Frustrating spins 1 and 5/2 on a vertex-sharing pair of tetrahedra

Sites 1, 2, 3 have spin s = 1; sites 4, 5, 6, 7 have spin s = 5/2. H = Σ J Sᵢ·Sⱼ over 12 bonds:
J = 2 on 3–4, 4–5, 4–6, 4–7
J = 1 on 1–4, 2–4
J = x on 1–2, 1–3, 2–3, 5–6, 5–7, 6–7
As x rises from 0, bound the first point x* at which the ground state's total spin changes.

Bounds are rounded outwards (lower ones down, upper ones up), and the intercepts and slopes of the states' lines are rounded up. Percentages come from the printed bounds.

Write H = A + xB. For x ≤ 0, Lieb–Mattis applies to the sublattices {1,2,3,5,6,7} and {4}, of spins 3×1 + 3×5/2 = 21/2 and 5/2, so S = 8. Let E be the lowest energy with S = 8, and F that of the other 13 sectors. Certified diagonalization (0.4 s) gives, at x = 0:
S | multiplets | energy ≥ | slope ⟨B⟩ ≤
4 | 571 | −42.501 | 17.515
5 | 510 | −45.001 | 16.633
6 | 408 | −47.501 | 16.751
7 | 293 | −49.849 | 18.743
8 | 189 | −52.216 | 21.737
9 | 108 | −36.066 | 21.728
10 | 53 | −18.035 | 21.725
11 | 21 | 1.894 | 21.728
The 6 sectors left out have energy ≥ −37.501.

Split B into solvable pieces, with S(…) summing spins:
  0.5 S(1,2,3)² ≥ 0
  0.5 S(5,6,7)² ≥ 0.5×(1/2)×(3/2) = 0.375
Subtract the squares' s(s+1) terms, 1.5×2 + 1.5×8.75 = 16.125. So B ≥ 0.375 − 16.125 = −15.75. By Weyl, F ≥ −49.849 − 15.75x while E's state at x = 0 gives E ≤ −52.215 + 21.737x, so x* ≥ 2.366/37.487 ≥ 0.0631.

E and F are concave, so they lie above their chords and below their states' lines ⟨A⟩ + x⟨B⟩. The spin holds while one of E's lines is under F's chords, and has changed once one of F's lines is under E's chords. A coarse scan first finds the spin changed at x = 1, so start there.
x = 1: E ≥ −30.482 with line −52.212 + 21.731x, and F ≥ −35.531 (S = 4) with line −34.756 − 0.774x.
  −52.215 + 21.737x minus F's chord is −2.366 at 0 and 5.053 at 1, so x* ≥ 1×2.366/7.419 ≥ 0.31.
  −34.756 − 0.774x minus E's chord is 17.46 at 0 and −5.048 at 1, so x* ≤ 1×17.46/22.508 ≤ 0.78.
x = 0.5: E ≥ −41.348 with line −52.214 + 21.735x, and F ≥ −40.478 (S = 7) with line −49.847 + 18.742x.
  [0, 0.5] is safe: at worst, at 0.5, −41.346 < −40.478.
  −52.212 + 21.731x minus F's chord is −0.8685 at 0.5 and 5.05 at 1, so x* ≥ 0.5 + 0.5×0.8685/5.9185 ≥ 0.57.
x = 0.7: E ≥ −37.001 with line −52.213 + 21.733x, and F ≥ −37.218 (S = 7) with line −47.176 + 14.229x.
  −52.212 + 21.731x minus F's chord is −0.8685 at 0.5 and 0.2177 at 0.7, so x* ≥ 0.5 + 0.2×0.8685/1.0862 ≥ 0.659.
  −47.176 + 14.229x minus E's chord is 1.2865 at 0.5 and −0.2147 at 0.7, so x* ≤ 0.5 + 0.2×1.2865/1.5012 ≤ 0.672.
x = 0.665: E ≥ −37.7615 with line −52.214 + 21.7332x, and F ≥ −37.7151 (S = 7) with line −47.177 + 14.2286x.
  [0.5, 0.665] is safe: at worst, at 0.665, −37.761 < −37.716.
  −52.214 + 21.7332x minus F's chord is −0.046322 at 0.665 and 0.21724 at 0.7, so x* ≥ 0.665 + 0.035×0.046322/0.263562 ≥ 0.6711.
  −47.177 + 14.2286x minus E's chord is 0.046519 at 0.665 and −0.21598 at 0.7, so x* ≤ 0.665 + 0.035×0.046519/0.262499 ≤ 0.6713.

So 0.6711 ≤ x* ≤ 0.6713. The width is 0.030% of the lower end, and Weyl's bound reached 9.4% of that end. To first order in x, S = 7 would cross at (−49.849 + 52.216)/(21.737 − 18.743) ≈ 0.791. Classical spins start to cant near 0.667. Further diagonalization finds a ground state with S = 7 at x = 0.673; S = 4 at x = 1; S = 1 at x = 1.5; S = 0 or 1 (tied to rounding) at x = 2; S = 0 at x = 3; S = 1 at x = 5; S = 2 at x = 10.